Two-sided Dirac bounds for a quark with scalar confinement

In the continuum in two dimensions (ħ = c = 1, unit mass), the radial Dirac equations are G′ + κG/r = (1 + S + E − V)F and F′ − κF/r = (1 + S − E + V)G, with V = 0 and S = 2√r. Bound the lowest level above −1 for κ = −1/2, κ = −3/2 and κ = 1/2. Errors are relative to E.

Bounds are rounded outwards (lower ones down, upper ones up). Errors come from the printed numbers.

Eliminating F shows that Q = ∫[(G′ + κG/r)²/(1 + S + E − V) + (1 + S − E + V)G²] dr vanishes on an eigenfunction. Its denominator is positive for E > −1, as V ≤ S. Completing the square with any guess y(r) for −F/G gives Q ≥ ∫(1 + y²)(L − E)G² dr, where L = V + ((1 + S)(1 − y²) + y′ − 2κy/r)/(1 + y²). So E ≥ inf L. Since Q falls as E rises, any G with Q < 0 at a trial energy puts a level below it (Talman's minimax). Averages are taken in G². From a simple start, and with coefficients from convex optimization, each step adds the term that does best and can be rounded and proved in interval arithmetic, with near ties going to the shorter formula. A few of the others, picked by rank, are compared with it, using unrounded and uncertified optima. The tables give L at a few radii, the lower bound's error, and the time to round and prove it. Errors are measured from the middle of a validated node count's interval.

Take κ = −1/2.
1. With y = 0.25, L = V + (0.9375(1 + S) + 0.25/r)/1.0625 ≥ 2.58, tightest at r ≈ 0.41.
2. Adding 1/(1 + r) removes 97% of the error. That gain would be 94% as large with r e^(−0.5r) and 54% with r/(0.04 + r²). With y = 0.62 − 0.5933/(1 + r), y′ + y/r = 0.62/r − 0.5933/(r(1 + r)²) and L ≥ 2.8584, tightest at r ≈ 0.24 and 0.88.
3. Adding e^(−10r) removes 77% of the error. That gain would be 92% as large with r/√(1 + r²) and 30% with 1/(0.02 + r). With y = 0.621 − 0.5992/(1 + r) − 0.0203e^(−10r), y′ + y/r = 0.621/r − 0.5992/(r(1 + r)²) + 0.0203(10 − 1/r)e^(−10r) and L ≥ 2.8646, tightest at r ≈ 0.26 and 0.85.
4. Adding r/√(1 + r²) removes 37% of the error. That gain would be 64% as large with r e^(−5r) and 5.2% with r/(0.1 + r). With y = 0.69 − 0.6722/(1 + r) − 0.0147e^(−10r) − 0.0455r/√(1 + r²), y′ + y/r = 0.69/r − 0.6722/(r(1 + r)²) + 0.0147(10 − 1/r)e^(−10r) − 0.0455(2 + r²)/(1 + r²)^(3/2) and L ≥ 2.8653, tightest at r ≈ 0.074 and 0.30.
A node count gives 2.866477 < E < 2.866478.
step | L(0.07) | L(0.28) | L(0.59) | L(1) | L(2) | error | time
1 | 4.71 | 2.66 | 2.64 | 2.88 | 3.50 | 10% | 10 ms
2 | 2.9640 | 2.8589 | 2.8604 | 2.8591 | 2.9050 | 0.28% | 60 ms
3 | 2.8693 | 2.8647 | 2.8657 | 2.8653 | 2.9098 | 0.065% | 0.2 s
4 | 2.8654 | 2.8653 | 2.8654 | 2.8665 | 2.8958 | 0.041% | 0.3 s
G = √r e^(−1.4r) has ⟨V + S⟩ = 3√70 √π/28 ≈ 1.58887 and ⟨1.4²/(3.947 + S − V)⟩ ≈ 0.35785, whose sum is below 1.947, so E ≤ 2.947 (2.8%). G = √r e^(−3.54√(r² + 2.25)) has ⟨V + S⟩ ≈ 1.5169576 and ⟨(3.54r/√(2.25 + r²))²/(3.86723 + S − V)⟩ ≈ 0.3502692, whose sum is below 1.86723, so E ≤ 2.86723 (0.026%). The Schrödinger equation gives about 3.297, rest mass included, which these bounds exclude even without the node count.

Take κ = −3/2.
1. With y = 0.27, L = V + (0.9271(1 + S) + 0.81/r)/1.0729 ≥ 3.34, tightest at r ≈ 0.92.
2. Adding 1/(2 + r) removes 96% of the error. That gain would be 98% as large with e^(−r). With y = 0.68 − 1.26/(2 + r), y′ + 3y/r = 2.04/r − 2.52(3 + r)/(r(2 + r)²) and L ≥ 3.4802, tightest at r ≈ 0.74 and 2.2.
3. Adding r/√(0.25 + r²) removes 94% of the error. That gain would be 89% as large with 1/(0.5 + r). With y = 0.625 − 1.2163/(2 + r) + 0.04323r/√(0.25 + r²), y′ + 3y/r = 1.875/r − 2.4326(3 + r)/(r(2 + r)²) + 0.34584(1 + 3r²)/(1 + 4r²)^(3/2) and L ≥ 3.48502, tightest at r ≈ 0.68 and 1.4.
A node count gives 3.485351 < E < 3.485352.
step | L(0.3) | L(0.64) | L(1) | L(1.5) | L(2) | error | time
1 | 4.33 | 3.43 | 3.35 | 3.48 | 3.69 | 4.2% | 10 ms
2 | 3.5566 | 3.4811 | 3.4818 | 3.4825 | 3.4809 | 0.15% | 70 ms
3 | 3.48578 | 3.48505 | 3.48512 | 3.48506 | 3.48678 | 0.0095% | 0.2 s
G = r^(3/2) e^(−1.8r) has ⟨V + S⟩ = 35√10 √π/96 ≈ 2.04349 and ⟨1.8²/(4.539 + S − V)⟩ ≈ 0.49526, whose sum is below 2.539, so E ≤ 3.539 (1.5%). G = r^(3/2) e^(−3.11√(r² + 2.25)) has ⟨V + S⟩ ≈ 2.0177645 and ⟨(3.11r/√(2.25 + r²))²/(4.48591 + S − V)⟩ ≈ 0.4681387, whose sum is below 2.48591, so E ≤ 3.48591 (0.016%).

Take κ = 1/2.
1. With y = −0.43/r + 0.36, y′ − y/r = 0.86/r² − 0.36/r and L ≥ 3.467, tightest at r ≈ 0.033 and 0.97.
2. Adding e^(−0.5r) removes 99% of the error. That gain would be 99% as large with r e^(−0.2r). With y = −0.4118/r + 0.5369 − 0.3191e^(−0.5r), y′ − y/r = 0.8236/r² − 0.5369/r + 0.15955(2 + r)e^(−0.5r)/r and L ≥ 3.54598, tightest at r ≈ 0.17, 0.79 and 1.7.
3. Adding r e^(−10r) removes 58% of the error. That gain would be 70% as large with r/(1 + r²). With y = −0.4142/r + 0.5348 − 0.31204e^(−0.5r) + 0.234r e^(−10r), y′ − y/r = 0.8284/r² − 0.5348/r + 0.15602(2 + r)e^(−0.5r)/r − 2.34r e^(−10r) and L ≥ 3.54646, tightest at r ≈ 0.73 and 1.4.
A node count gives 3.546808 < E < 3.546809.
step | L(0.2) | L(0.59) | L(1) | L(1.5) | L(2) | error | time
1 | 3.693 | 3.566 | 3.468 | 3.554 | 3.705 | 2.3% | 50 ms
2 | 3.54650 | 3.54695 | 3.54635 | 3.54627 | 3.54675 | 0.023% | 0.1 s
3 | 3.54764 | 3.54647 | 3.54653 | 3.54648 | 3.54853 | 0.0098% | 0.3 s
G = r^(3/2) e^(−1.7r) has ⟨V + S⟩ = 35√85 √π/272 ≈ 2.10273 and ⟨(2/r − 1.7)²/(4.609 + S − V)⟩ ≈ 0.50614, whose sum is below 2.609, so E ≤ 3.609 (1.8%). G = r^(3/2) e^(−4.14√(r² + 6.25)) has ⟨V + S⟩ ≈ 2.0602311 and ⟨(2/r − 4.14r/√(6.25 + r²))²/(4.54691 + S − V)⟩ ≈ 0.4866713, whose sum is below 2.54691, so E ≤ 3.54691 (0.0029%).

Without the node counts, the best bounds above put E(−3/2) − E(−1/2) between 0.6177 and 0.6207, and E(1/2) − E(−3/2) between 0.0605 and 0.0619, which fixes the sign of this spin–orbit splitting.